Moment hierarchy for the spin-1/2 XXZ model in a field on the simplex-decorated hyperhoneycomb lattice, J = (0.4, 0.3, 0.8, 1), Δ = 2, h = 1

Spins 1/2 with Pauli matrices X, Y, Z sit on the infinite hyperhoneycomb lattice with every site replaced by a fully connected group of sites, one for each of its bonds. Its 3D cell has twelve sites (A1 to A8, B1 to B4), and B4(0,0,−1) is B4 shifted by (0,0,−1) cells. Each cell's 18 bonds form four symmetry classes:
class 1, J₁ = 0.4: A1–B1, A2–B2, A3–B1, A4–B3, A5–B3, A6–B4, A7–B2, A8–B4 (making three-site paths)
class 2, J₂ = 0.3: A1–A3, A2–A7, A4–A5, A6–A8 (making dimers)
class 3, J₃ = 0.8: B1–B3, B2–B4(0,0,−1) (making dimers)
class 4, J₄ = 1: A1–A2, A3–A7(0,1,0), A4–A6, A5–A8(−1,0,0) (making dimers)
H = Σ J (XᵢXⱼ + YᵢYⱼ + Δ ZᵢZⱼ) − h Σ Zᵢ counts each bond once, with Δ = 2 and h = 1. Bound the ground-state energy per site, e.

Bounds and proved ranges are rounded outwards (lower ends down, upper ends up), and the levels in the term-by-term sum down. Gaps and percentages come from the printed numbers.

Let t₁, t₂, t₃, t₄ be the means of ⟨XX + YY⟩ over each class, z₁, z₂, z₃, z₄ those of ⟨ZZ⟩ over each class and m(A), m(B) those of ⟨Z⟩ over each letter's sites. Then e = (4/15)t₁ + 0.1 t₂ + (2/15)t₃ + (1/3)t₄ + (8/15)z₁ + 0.2 z₂ + (4/15)z₃ + (2/3)z₄ − (2/3)m(A) − (1/3)m(B). Averaged over spin rotations about z, a bond has ⟨XX⟩ = ⟨YY⟩ = t/2. Let each bond take the field (10/17)|J| from an A site and 0.625 |J| from a B site. One bond splits into blocks with ZZ = −1 and 1, with levels −0.8 ± √(0.8² + (1/68)²), 107/340, 437/340 in class 1; −1.2, 0, 21/85, 81/85 in class 2; −3.2, 0, 0.6, 2.6 in class 3; −4, 0, 14/17, 54/17 in class 4. Term by term, e ≥ −(2/3) × 1.6002 − (1/3) × 1.2 − (1/6) × 3.2 − (1/3) × 4 > −3.3335.

Any state bounds e from above. These repeat a unit along the given cell vectors, perhaps with commuting or disjoint gates on top, so that interval arithmetic can evaluate them on the infinite lattice.
optimized unit | repeated by | e ≤
twelve unentangled spins | (1,0,0) (0,1,0) (0,0,1) | −1.2 + 10⁻⁶
twelve spins with 18 commuting gates exp(−iθSᶻSᶻ), one a bond, in local axes | (1,0,0) (0,1,0) (0,0,1) | −1.8666
one 14-site and one 10-site cluster | (1,0,0) (0,2,0) (0,1,−1) | −1.9227
two 12-site clusters joined by three 4-site and one 3-site gate | (1,1,0) (1,0,−1) (1,−1,0) | −1.9398

The matrix ⟨P†Q⟩ over any list of operators is positive semidefinite in every state. A ground state averaged over symmetries keeps its energy, so entries can be equated under translations and 16 point operations, and many vanish or coincide by spin symmetries and time reversal. Optimizing over the remaining entries, or moments, is a semidefinite program, whose dual certificate is verified in interval arithmetic. Lists are centred on A1 and B1, with 1 included, and reach is the sum of an operator's sites' distances from the centre, in bonds. For example, with A1, B1, A3, A2 as sites 0 to 3, the matrix's real part includes
P \ Q | X₀ | X₁ | X₂ | iZ₀Y₂ | iZ₀Y₃
X₀ | 1 | (1/2)t₁ | (1/2)t₂ | (1/2)t₂ | (1/2)t₄
X₁ | (1/2)t₁ | 1 | (1/2)t₁ | 0 | 0
X₂ | (1/2)t₂ | (1/2)t₁ | 1 | −z₂ | 0
iZ₀Y₂ | (1/2)t₂ | 0 | −z₂ | 1 | ⟨Y₂Y₃⟩
iZ₀Y₃ | (1/2)t₄ | 0 | 0 | ⟨Y₂Y₃⟩ | 1

rung | operators added (how many at each centre) | moments | e ≥ | relative gap to −1.9398 | seconds
1 | X, Y, Z to reach 1 (12+12); H's own bond strings to reach 1 (9+9) | 28 | −2.0623 | 6.3% | <0.1
2 | X, Y, Z to reach 3 (42+42); H's own bond strings to reach 5 (45+45) | 408 | −2.0623 | 6.3% | 0.2
3 | other Pauli strings on bonds to reach 3 (48+48) | 572 | −1.9800 | 2.1% | 0.4
4 | products of spins two steps apart to reach 2 (54+54) | 949 | −1.9771 | 1.9% | 0.8
5 | three-spin products to reach 2 (81+81) | 1356 | −1.9740 | 1.8% | 2
6 | X, Y, Z to reach 5 (102+102); H's own bond strings to reach 6 (51+51); products of spins two steps apart to reach 3 (72+72); three-spin products to reach 4 (243+243) | 4319 | −1.9652 | 1.3% | 25
Three-spin products live on connected triples.

Starting from rung 5's −1.9740, each group of operators is either dropped or extended by one shell, and the extensions' gains were used to choose rung 6:
operators | e ≥ if dropped | next reach (how many) | moments | e ≥ if extended
X, Y, Z | −1.9812 | 4 (66+66) | 1839 | −1.9687
H's own bond strings | −1.9749 | 6 (51+51) | 1506 | −1.9738
other Pauli strings on bonds | −1.9814 | 4 (54+54) | 1428 | −1.9740
products of spins two steps apart | −1.9752 | 3 (72+72) | 1501 | −1.9739
three-spin products | −1.9771 | 3 (189+189) | 1745 | −1.9704
Dropping other Pauli strings on bonds costs most, 0.0074 or 22% of that rung's gap. Of the extensions that were run, that of X, Y, Z gains most, 0.0053 or 15% of that rung's gap.

Rung 6 raises the −3.3335 found by hand to −1.9652, with a separate certificate that isn't printed. So −1.9652 ≤ e ≤ −1.9398, which is 0.7398 to 0.7652 below the unentangled state's −1.2. Diagonalizing 12 sites with periods (1,0,0) (0,1,0) (0,0,1) gives an uncertified −1.9717, which the lower bound rules out for the infinite lattice. Minimizing and maximizing a mean under rung 5 and e ≤ −1.9398 bounds it too.
symmetry-averaged mean | rung 6, uncertified | best trial state | proved range
t₁ | −0.204 | −0.140 | −0.519 to 0.020
t₂ | −0.098 | −0.071 | −0.445 to 0.220
t₃ | −1.771 | −1.856 | not run
t₄ | −1.856 | −1.905 | not run
z₁ | −0.223 | −0.151 | not run
z₂ | −0.087 | −0.070 | not run
z₃ | −0.965 | −0.979 | not run
z₄ | −0.978 | −0.986 | not run
m(A) | 0.0004 | 0.000 | not run
m(B) | 0.002 | 0.000 | −0.053 to 0.123
XX on A1–A7 (2 steps) | 0.040 | not run | −0.101 to 0.184
XX on A1–B2 (2 steps) | 0.073 | not run | −0.014 to 0.184
XX on A1–A3(0,−1,0) (3 steps) | −0.044 | not run | −0.213 to 0.123
XX on A1–B4(0,0,−1) (3 steps) | −0.081 | not run | not run
XX on A1–B1(0,−1,0) (4 steps) | 0.007 | not run | not run

At other values of h, rung 5 and a state with commuting gates, its repeating unit and angles chosen afresh for each row, give these bounds, beside some of the rung's uncertified means:
h | e ≥ | e ≤ | relative gap | m(A) | m(B) | XX on A1–A7
0.25 | −1.9738 | −1.8666 | 5.7% | 0.00 | 0.0002 | 0.04
0.5 | −1.9738 | −1.8666 | 5.7% | 0.0001 | 0.0004 | 0.04
0.75 | −1.9739 | −1.8666 | 5.7% | 0.0001 | 0.001 | 0.04
1.25 | −1.9742 | −1.8666 | 5.8% | 0.001 | 0.003 | 0.04
1.5 | −1.9747 | −1.8696 | 5.6% | 0.002 | 0.01 | 0.04
2 | −1.9895 | −1.8742 | 6.2% | 0.03 | 0.20 | −0.002